Error bounds on the occupation of 4b₁ in germylene

Germylene, GeH₂, lies in the yz plane, with z pointing from Ge along the bisector of its two equal bonds. It has Ge–H = 1.60 Å and ∠HGeH = 91°. Ĥ is the Coulomb Hamiltonian of 6 electrons (28 more are frozen) in 6 orbitals: 8a₁² 4b₂² 9a₁² of Hartree–Fock (RHF) in cc-pVDZ, and the 3 virtual combinations closest to the STO-3G space. Its rounded integrals define a finite-basis problem, not the continuum one. Energies are in mEh, with totals counted from E(RHF) = −2076.444 Eh. The Fock levels are 8a₁ −673 (67% on Ge), 4b₂ −435 (62% on H), 9a₁ −337 (79% on Ge), 4b₁ 94 (100% on Ge), 5b₂ 347 (62% on Ge) and 10a₁ 446 (54% on Ge). Percentages are uncertified weights of orbitals on sets of like atoms and, below, of vectors in excitations i → a of the RHF determinant (only the largest are listed).

ψ is the lowest of 56 ¹A₁ states (in C₂v), and A is the occupation of 4b₁, the number of electrons in that orbital. Operators are projected on these states. Atomic orbitals are the valence STO-3G functions, projected on the active orbitals and Löwdin-orthogonalized. Enclose ⟨A⟩ in ψ from the means E, a and standard deviations σ, Δ of Ĥ, A in trial states φ: the normalized Møller–Plesset wavefunctions through a given order. A sharp floor under the second level may be used. Bounds are rounded outwards. Widths are taken from the printed bounds; other table entries, intermediate steps and diagnostics use unrounded values.

As an exception, ratios quoted in the text come from the printed numbers. Bounds on sin θ are rounded up, and the worst-case cos θ down.

The one-electron matrix of A has the rounded eigenvalues 0 (×5), 1. Filling the unrounded ones from either end with 3 pairs gives A₋ = 0 ≤ A ≤ A₊ = 2. The determinant is an eigenstate of A, with Δ = 0, and its σ² = 201² is 16% 4b₂ 9a₁ → 5b₂ 10a₁, 13% 4b₂² → 5b₂² and 12% 8a₁ 4b₂ → 5b₂ 10a₁. The second ¹A₁ level (90% 9a₁² → 4b₁²), rounded down, is β = 296. A verified Cholesky factorization of Ĥ − β plus a rank-one term proves that only ψ lies below it (this step needs the whole matrix, and is not timed below).

Write ψ = φ cos θ + χ sin θ, with χ ⊥ φ. Any admixture of levels above β adds to the spread of φ's energy, so (Temple, Eckart) tan θ ≤ σ/(β − E), which for order 1 is 75.98/(296 + 34.1): at worst, sin θ = 0.2244 and cos θ = 0.9744. If B ⪰ 0 has mean b in φ, Cauchy–Schwarz gives ⟨B⟩ ≥ ⟨ψ|B|φ⟩²/b ≥ (b cos θ − Δ sin θ)²/b for a positive bracket (Weinhold). Here a = 0.010 and Δ = 0.1443. For B = A the bracket is 0.010×0.9744 − 0.1443×0.2244 = −0.023, which adds nothing to A₋. For B = 2 − A the bracket is 1.990×0.9744 − 0.1443×0.2244 = 1.907, so ⟨A⟩ ≤ 2 − 1.907²/1.990 ≈ 0.18.

The same steps for each trial state, with the milliseconds taken to find it, give:
φ | dimension | ms | E | σ | a | Δ | sin θ ≤ | lower | upper
RHF | 1 | <0.1 | 0.0 | 201 | 0.000 | 0 | 0.563 | A₋ | 0.64
order 1 | 20 | 0.2 | −34.1 | 76.0 | 0.010 | 0.144 | 0.225 | A₋ | 0.18
order 2 | 52 | 0.2 | −39.2 | 34.1 | 0.021 | 0.205 | 0.102 | A₋ | 0.083
order 3 | 56 | 0.3 | −40.2 | 16.4 | 0.028 | 0.235 | 0.0489 | 0.009 | 0.056
order 4 | 56 | 0.4 | −40.4 | 8.19 | 0.031 | 0.249 | 0.0244 | 0.020 | 0.045
order 6 | 56 | 0.5 | −40.5 | 2.12 | 0.0342 | 0.259 | 0.00631 | 0.0310 | 0.0376
order 8 | 56 | 0.7 | −40.5 | 0.578 | 0.0349 | 0.262 | 0.00172 | 0.0340 | 0.0359

The width at order 8 is 5.4% of 0.0352, the distance from RHF's 0 to the uncertified true 0.0352.

Diagonalization (uncertified) gives E₀ = −40.51 and ⟨A⟩ = 0.03517, and locates the slack. For some of the trial states, the table compares the bound on sin θ that an exact E₀ would allow with the true value, and then shows what the error χ is made of and how much it changes ⟨A⟩:
φ | E − E₀ | Eckart's √((E − E₀)/(β − E₀)) | true sin θ | χ | cosine of χ and (A − a)φ | linear term, sin 2θ ⟨χ, Aφ⟩ | ⟨A⟩ − a
order 1 | 6.4 | 0.14 | 0.091 | 85% doubles | 0.63 | 0.016 | 0.025
order 2 | 1.3 | 0.063 | 0.043 | 74% doubles | 0.67 | 0.012 | 0.014
order 3 | 0.29 | 0.030 | 0.021 | 67% doubles | 0.69 | 0.0067 | 0.0073
order 4 | 0.071 | 0.015 | 0.010 | 63% doubles | 0.68 | 0.0035 | 0.0037
order 6 | 0.0048 | 0.0038 | 0.0029 | 63% doubles | 0.62 | 0.00093 | 0.00094

At order 2, the bound on sin θ is 2.4 times the truth: it allows for an error only 337 above E₀, while the root-mean-square excitation is 800.

With order 8's sin θ ≤ 0.00172, other observables are bounded too:
observable | range | RHF | a | Δ | lower | upper
dipole moment μ_z, Σqz over all charges q, about the centre of nuclear charge (in D) | [−17.5, 18.3] | −0.06 | −0.135 | 4.69 | −0.152 | −0.119
local spin of Ge, S² of the electrons in its valence atomic orbitals | [0, 2] | 0.7264 | 0.8976 | 0.732 | 0.8950 | 0.9002

Varying ∠HGeH, with new orbitals, order 8 gives:
∠HGeH | β − E | σ | sin θ ≤ | range | a | Δ | lower | upper
91° | 337 | 0.578 | 0.00172 | [0, 2] | 0.0349 | 0.262 | 0.0340 | 0.0359
120° | 278 | 0.747 | 0.00269 | [0, 2] | 0.0385 | 0.275 | 0.0370 | 0.0400
140° | 229 | 1.07 | 0.00469 | [0, 2] | 0.0422 | 0.287 | 0.0395 | 0.0450
160° | 167 | 1.98 | 0.0119 | [0, 2] | 0.043 | 0.291 | 0.036 | 0.051